Positive kernels for the spin-½ chain with XX couplings 1/r³ and short-range XX bonds

Each site n ∈ ℤ has a spin Sₙ of length ½ (ħ = 1), and

H = Σₙ Σᵣ J(r) (SˣₙSˣₙ₊ᵣ + SʸₙSʸₙ₊ᵣ) + Σₙ [0.5 (SˣₙSˣₙ₊₁ + SʸₙSʸₙ₊₁)],

with J(r) = 1/r³ for every r ≥ 1. Bound the ground-state energy per site, e, with no cut-off on the range.

Bounds are rounded outwards (lower ones down, upper ones up), and each term of a lower bound, such as the self-energy, is rounded down. Gaps and percentages come from the printed numbers.

For a block of ℓ adjacent spins with total spin T, let Q(ℓ) = (Tˣ)² + (Tʸ)² ≥ 0. Summed over positions, it holds each pair at distance r < ℓ with weight 2(ℓ − r), and each [(Sˣₙ)² + (Sʸₙ)²] with weight ℓ. Since J = 1, 1/8, 1/27, 1/64, 1/125, 1/216, … is convex, the numbers a(ℓ) = [J(ℓ − 1) − 2J(ℓ) + J(ℓ + 1)]/2 are positive: a(4) ≈ 0.00689, a(5) ≈ 0.00213, a(6) ≈ 0.000828, a(7) ≈ 0.000376, …. Per site, the sum of a(ℓ)Q(ℓ) over ℓ ≥ 4 is ½G(0) [(Sˣₙ)² + (Sʸₙ)²] + Σᵣ G(r) [SˣₙSˣₙ₊ᵣ + SʸₙSʸₙ₊ᵣ], where G equals J for r ≥ 3 and continues inwards along a straight line, G(2) = 101/1728, G(1) = 23/288 and G(0) = 175/1728. G is called a positive kernel because this operator is nonnegative. Odd blocks have half-integer spin and Q ≥ 1/2, so it is even at least (1/2)[a(5) + a(7) + …] ≥ 0.0013.

Taking that operator out of H leaves J − G = 265/288 at r = 1 and 115/1728 at r = 2, the short-range terms, and the self-energy −(175/3456) [(Sˣₙ)² + (Sʸₙ)²] = −175/6912. Apart from that constant, this is the sum of the translates of

K = (409/576) (Sˣ₁Sˣ₂ + Sʸ₁Sʸ₂ + Sˣ₂Sˣ₃ + Sʸ₂Sʸ₃) + (115/1728) (Sˣ₁Sˣ₃ + Sʸ₁Sʸ₃),

and so at least K's lowest level per site. The sectors of K begin at −0.48573 for total Sᶻ = ±½ (3 states) and 0 for ±3/2 (1). So e ≥ −0.4858 − 0.0254 + 0.0013 = −0.5099.

A matrix-product state of bond dimension 24, with blocks of over 49 spins bounded piecewise by Cauchy–Schwarz, gives e ≤ −0.457. It has ⟨Q(4)⟩ = 0.54, ⟨Q(5)⟩ = 0.73, ⟨Q(6)⟩ = 0.68, ⟨Q(7)⟩ = 0.85 and ⟨Q(12)⟩ = 1.07. Its Σ a(ℓ)[⟨Q(ℓ)⟩ − min Q(ℓ)] over 4 ≤ ℓ ≤ 49 is 0.0053, which is 10% of the gap from −0.457 down to −0.5099.

Using only blocks with ℓ ≥ 6 gives G(0), …, G(4) ≈ 0.0249, 0.0215, 0.0181, 0.0147, 0.01137, so J − G ≈ 0.9785, 0.1069, 0.0223, 0.0043. Sharing each remaining term unevenly among its copies on five spins gives

K = 0.25 (Sˣ₁Sˣ₂ + Sʸ₁Sʸ₂) + 0.48925 (Sˣ₂Sˣ₃ + Sʸ₂Sʸ₃) + 0.48925 (Sˣ₃Sˣ₄ + Sʸ₃Sʸ₄) + 0.25 (Sˣ₄Sˣ₅ + Sʸ₄Sʸ₅) + 0.1069 (Sˣ₂Sˣ₄ + Sʸ₂Sʸ₄) + 0.01115 (Sˣ₁Sˣ₄ + Sʸ₁Sʸ₄) + 0.01115 (Sˣ₂Sˣ₅ + Sʸ₂Sʸ₅) + 0.0043 (Sˣ₁Sˣ₅ + Sʸ₁Sʸ₅).

The sectors of K begin at −0.4742 for total Sᶻ = ±½, −0.344 for ±3/2 and 0 for ±5/2. So e ≥ −0.4742 − 0.0063 (self-energy) + 0.0002 (odd blocks) − 0.0001 (rounding of the couplings) = −0.4804.

Below, couplings that fit in a cluster are bounded by minimizing over density matrices with equal left and right marginals. The longer ones are each set to their least value, −0.5 J(r), or absorbed in a kernel that equals J at those distances. It is the straight line, or an optimized one that may hold any squares of weighted sums of 25 adjacent spins and reweight the odd blocks. A gap is the distance to −0.457 as a fraction of |e| ≈ 0.457.

spins | ΣJ beyond the cluster | bond by bond | gap | straight line | gap | optimized | gap | its time
3 | 0.077 | −0.539 | 18% | −0.5098 | 12% | −0.5091 | 11% | 0.1 s
4 | 0.040 | −0.534 | 17% | −0.509 | 11% | −0.509 | 11% | 0.2 s
5 | 0.024 | −0.490 | 7.2% | −0.480 | 5.0% | −0.480 | 5.0% | 0.2 s
6 | 0.016 | −0.489 | 7.0% | −0.480 | 5.0% | −0.480 | 5.0% | 0.2 s
7 | 0.012 | −0.475 | 3.9% | −0.470 | 2.8% | −0.470 | 2.8% | 0.4 s
8 | 0.0088 | −0.475 | 3.9% | −0.470 | 2.8% | −0.470 | 2.8% | 2 s

Altogether −0.470 ≤ e ≤ −0.457. The lower bound comes from the table's optimized entry for eight spins, by a separate certificate that is not printed. On eight spins the optimized kernel leaves a gap of 0.013, 1.4 times smaller than the 0.018 from bounding far bonds one by one. The kernels there, and the uncertified means of SˣₙSˣₙ₊ᵣ + SʸₙSʸₙ₊ᵣ, are:

r | J | straight-line G | optimized G | mean with the optimized G | in the trial state
0 | – | 0.0066 | 0.0062 | – | –
1 | 1.0 | 0.0060 | 0.0057 | −0.326 | −0.318
2 | 0.13 | 0.0054 | 0.0052 | 0.202 | 0.191
3 | 0.037 | 0.0049 | 0.0046 | −0.187 | −0.161
4 | 0.016 | 0.0043 | 0.0041 | 0.170 | 0.134
5 | 0.0080 | 0.0037 | 0.0036 | −0.187 | −0.121
6 | 0.0046 | 0.0031 | 0.0031 | 0.202 | 0.108
7 | 0.0029 | 0.0025 | 0.0026 | −0.326 | −0.100